A particle in a polyiamond of 41 triangles

·· ·· ▲A ·· ▲B ▼C ▲D ·· ·· ·· ··
▼E ▲F ▼G ▲H ▼I ▲J ▼K ▲L ▼M ▲N ▼O
·· ▼P ▲Q ▼R ▲S ▼T ▲U ▼V ▲W ▼X ··
·· ▲Y ▼Z ▲a ▼b ▲c ▼d ▲e ▼f ▲g ··
·· ▼h ▲i ▼j ▲k ▼l ▲m ▼n ▲o ·· ··

These equilateral triangles of side 1 are joined along their common edges. Bound the lowest eigenvalue λ₁ of the continuum −∇² with hard walls. Then enclose the next levels.

Bounds are rounded outwards (lower ones down, upper ones up), and the tabulated levels μ are rounded down. Gaps and ratios come from the printed bounds.

The area is 41√3/4, so Faber–Krahn gives λ₁ ≥ 1.023. Along the three lattice directions, chord lengths ℓ are at most (6, 5, 5) in H, I and J; (5, 5, 5) in R, S, T and b; (6, 5, 4) in K. Each chord costs at least π²/ℓ², |∇ψ|² is 2/3 of the three squared derivatives' sum, and no triangle, listed or not, has a smaller Σ1/ℓ² than the first, so λ₁ ≥ (2π²/3)(1/36 + 1/25 + 1/25) ≥ 0.7091.

Crouzeix–Raviart functions are linear on each triangle and match only at edge midpoints. Their lowest level μ obeys μu = 16u − 4s, where s sums u over the other edges of an edge's two triangles. By Collatz–Wielandt, the largest s/u for any positive u on the 51 inner edges bounds μ from below:

edge | u | s | s/u ≤
AG | 22 | 29 + 50 = 79 | 3.591
BC | 15 | 40 + 14 = 54 | 3.600
BI | 40 | 15 + 62 + 69 = 146 | 3.650
CD | 14 | 15 + 37 = 52 | 3.715
DK | 37 | 14 + 67 + 55 = 136 | 3.676
EF | 14 | 29 + 22 = 51 | 3.643
FG | 29 | 22 + 14 + 22 + 50 = 108 | 3.725
FP | 22 | 14 + 29 + 39 = 82 | 3.728
GH | 50 | 22 + 29 + 62 + 72 = 185 | 3.700
HI | 62 | 40 + 50 + 72 + 69 = 231 | 3.726
HR | 72 | 50 + 62 + 68 + 89 = 269 | 3.737
IJ | 69 | 40 + 62 + 67 + 89 = 258 | 3.740
JK | 67 | 37 + 69 + 89 + 55 = 250 | 3.732
JT | 89 | 69 + 67 + 99 + 97 = 332 | 3.731
KL | 55 | 37 + 67 + 37 + 64 = 205 | 3.728
LM | 37 | 55 + 64 + 17 = 136 | 3.676
LV | 64 | 55 + 37 + 84 + 61 = 237 | 3.704
MN | 17 | 37 + 9 + 16 = 62 | 3.648
NO | 9 | 17 + 16 = 33 | 3.667
NX | 16 | 17 + 9 + 33 = 59 | 3.688
PQ | 39 | 22 + 68 + 53 = 143 | 3.667
QR | 68 | 72 + 39 + 53 + 89 = 253 | 3.721
QZ | 53 | 39 + 68 + 33 + 57 = 197 | 3.717
RS | 89 | 72 + 68 + 99 + 94 = 333 | 3.742
ST | 99 | 89 + 89 + 94 + 97 = 369 | 3.728
Sb | 94 | 89 + 99 + 77 + 85 = 350 | 3.724
TU | 97 | 89 + 99 + 84 + 90 = 362 | 3.732
UV | 84 | 64 + 97 + 90 + 61 = 312 | 3.715
Ud | 90 | 97 + 84 + 83 + 72 = 336 | 3.734
VW | 61 | 64 + 84 + 33 + 46 = 227 | 3.722
WX | 33 | 16 + 61 + 46 = 123 | 3.728
Wf | 46 | 61 + 33 + 51 + 26 = 171 | 3.718
YZ | 33 | 53 + 12 + 57 = 122 | 3.697
Yh | 12 | 33 + 10 = 43 | 3.584
Za | 57 | 53 + 33 + 77 + 50 = 213 | 3.737
ab | 77 | 94 + 57 + 50 + 85 = 286 | 3.715
aj | 50 | 57 + 77 + 24 + 29 = 187 | 3.740
bc | 85 | 94 + 77 + 83 + 63 = 317 | 3.730
cd | 83 | 90 + 85 + 63 + 72 = 310 | 3.735
cl | 63 | 85 + 83 + 34 + 33 = 235 | 3.731
de | 72 | 90 + 83 + 51 + 45 = 269 | 3.737
ef | 51 | 46 + 72 + 45 + 26 = 189 | 3.706
en | 45 | 72 + 51 + 26 + 19 = 168 | 3.734
fg | 26 | 46 + 51 = 97 | 3.731
hi | 10 | 12 + 24 = 36 | 3.600
ij | 24 | 50 + 10 + 29 = 89 | 3.709
jk | 29 | 50 + 24 + 34 = 108 | 3.725
kl | 34 | 63 + 29 + 33 = 125 | 3.677
lm | 33 | 63 + 34 + 26 = 123 | 3.728
mn | 26 | 45 + 33 + 19 = 97 | 3.731
no | 19 | 45 + 26 = 71 | 3.737

So μ ≥ 16 − 4×333/89 = 92/89, from RS. Liu's bound 1/λ₁ ≤ 1/μ + (0.1893h)² allows for what such functions miss on triangles of side h. With h = 1 it gives λ₁ ≥ 0.9967. From above, take a continuous piecewise linear ψ with these values on the lattice with h = 1/2, where dots lie on the wall:

             ·       ·   ·   ·
           ·   ·   ·   3   3   ·
 ·   ·   ·   2   ·   6   8   6   ·   ·   ·   ·   ·
   ·   1   4   7  10  13  12   9   6   3   1   ·
     ·   4   8  13  16  17  16  12   7   3   ·
       ·   6  12  17  20  19  16  11   5   ·
         ·   9  15  19  20  18  13   7   ·
       ·   5  11  16  18  17  13   8   3   ·
     ·   3   7  10  13  13  11   7   ·   ·   ·
       ·   3   5   6   7   7   5   2   ·
         ·   ·   ·   ·   ·   ·   ·   ·   ·

With Σψ² = 7377 and Σψψ′ = 20372 over neighbouring pairs, λ₁ ≤ 32(22131 − 20372)/(22131 + 20372) ≤ 1.325. On finer meshes, the same two methods give:

h | edges | μ | lower | upper | gap/upper | time
1/2 | 225 | 1.192 | 1.179 | 1.315 | 10% | 10 ms
1/4 | 942 | 1.2244 | 1.221 | 1.269 | 3.8% | 20 ms
1/8 | 3852 | 1.236 | 1.235 | 1.254 | 1.5% | 50 ms
1/16 | 15576 | 1.24119 | 1.2409 | 1.2477 | 0.55% | 1.0 s (also bounding λ₂ to λ₉)

The finest mesh also proves λ₂ ≥ ρ = 2.91. For a normalized trial state u of energy Λ < ρ and a field σ with div σ = −Λu, let η² = ∫|σ − ∇u|². Lehmann–Goerisch gives 1/λ₁ ≤ 1/Λ + ρη²/(Λ²(ρ − Λ)).

degree | triangles | η² | lower | upper Λ | gap/upper | time
2 | 164 | 0.012 | 1.232 | 1.253 | 1.7% | 10 ms
4 | 164 | 0.00295 | 1.2409 | 1.24613 | 0.42% | 20 ms
2 | 284, graded | 0.00164 | 1.2428 | 1.24574 | 0.24% | 20 ms
4 | 404, graded | 1.4×10⁻⁵ | 1.244277 | 1.244302 | 0.0020% | 50 ms

With λ₆ ≥ 6.4 and five trial states of degree 4, the matrix form of the same bound gives:

level | Liu, h = 1/16 | lower | upper | upper over λ₁'s
2 | 2.914 | 2.92149 | 2.92157 | 2.35
3 | 3.259 | 3.27014 | 3.27033 | 2.63
4 | 5.095 | 5.10774 | 5.10804 | 4.11
5 | 5.251 | 5.26474 | 5.26511 | 4.23